Ground state of a quantum tree with four Dirichlet ends

The wires are AB, BC, CD, CE, DF, FG, FH, GI, GJ, BO, DO, JO, JO of length 1. On each, the Hamiltonian is −d²/dx². At an end marked O, ψ = 0. At the vertices A to J, ψ is continuous and its outgoing slopes add up to zero. Bound the lowest level λ₁.

Bounds are rounded outwards (lower ones down, upper ones up), and the tabulated energies are rounded up. Gaps come from the printed bounds.

The total length is 13, and cutting AB, CE, FH or GI would isolate a part from O, so rearrangement onto an interval with one free end gives λ₁ ≥ π²/676 ≥ 0.0146.

The torsion function w solves −w″ = 1. Its vertex values, named after the vertices, obey Σ(own − neighbour's)/ℓ = Σℓ/2, summed over a vertex's wires, of lengths ℓ:

2A − 2B = 1
−2A + 6B − 2C = 3
−2B + 6C − 2D − 2E = 3
−2C + 6D − 2F = 3
−2C + 2E = 1
−2D + 6F − 2G − 2H = 3
−2F + 6G − 2I − 2J = 3
−2F + 2H = 1
−2G + 2I = 1
−2G + 6J = 3

So (A, B, C, D, E, F, G, H, I, J) = (127, 110, 152, 126, 169, 175, 156, 192, 173, 69)/34.

wire | ℓ | w, with x from the first end | maximum | ∫w | ∫w²
AB | 1 | 127/34 − x²/2 | 127/34 at A | 3.569 | 12.76
BC | 1 | 55/17 + 59x/34 − x²/2 | 76/17 at C | 3.936 | 15.62
CD | 1 | 76/17 − 9x/34 − x²/2 | 76/17 at C | 4.172 | 17.45
CE | 1 | 76/17 + x − x²/2 | 169/34 at E | 4.804 | 23.10
DF | 1 | 63/17 + 33x/17 − x²/2 | 175/34 at F | 4.510 | 20.51
FG | 1 | 175/34 − x/17 − x²/2 | 175/34 at F | 4.951 | 24.54
FH | 1 | 175/34 + x − x²/2 | 96/17 at H | 5.480 | 30.06
GI | 1 | 78/17 + x − x²/2 | 173/34 at I | 4.922 | 24.24
GJ | 1 | 78/17 − 35x/17 − x²/2 | 78/17 at G | 3.392 | 12.05
BO | 1 | 55/17 − 93x/34 − x²/2 | 55/17 at B | 1.701 | 3.77
DO | 1 | 63/17 − 109x/34 − x²/2 | 63/17 at D | 1.936 | 4.90
JO | 1 | 69/34 − 26x/17 − x²/2 | 69/34 at J | 1.098 | 1.55
JO | 1 | 69/34 − 26x/17 − x²/2 | 69/34 at J | 1.098 | 1.55

For a positive function, the least value of −w″/w is a lower bound (Barta), so λ₁ ≥ 1/max w ≥ 0.1770. As a trial state, w gives λ₁ ≤ ∫w/∫w² ≈ 45.57/192.1, at most 0.2373.

Grounding one more vertex (ψ = 0 there) gives a lowest level of at most λ₂. The new torsion function peaks at 5.331 for A, 5 for B, 17/4 for C, 7/2 for D, 4.894 for E, 7/2 for F, 91/22 for G, 191/46 for H, 4.515 for I and 47/10 for J. With D grounded it has A = 5/2, B = 2, C = 2, E = 5/2, F = 5/2, G = 3, H = 3, I = 7/2, J = 3/2 and peaks at I, so Barta gives λ₂ ≥ 0.285.

The energy of w is 45.57/192.1 ≈ 0.2372, and its variance is 13/192.1 − 0.2372² ≈ 0.0114. Temple's bound is 0.2372 − 0.0114/(0.285 − 0.2372), which leaves nothing. Each further step solves −v″ = w and replaces w by v. The table gives its energy and variance, and Temple's bound both with λ₂ ≥ 0.285 and with λ₂ ≥ 0.436, which an exact count of levels proves.

step | upper | variance | lower, with 0.285 | with 0.436 | smaller gap/upper | time so far
1 | 0.23722 | 0.0114 | no bound | 0.1798 | 24% | <1 ms
2 | 0.23322 | 0.00014 | 0.23051 | 0.23252 | 0.30% | 2 ms
3 | 0.232944 | 1.91×10⁻⁵ | 0.232577 | 0.232849 | 0.041% | 4 ms
4 | 0.2328827 | 4.86×10⁻⁶ | 0.232789 | 0.232858 | 0.011% | 6 ms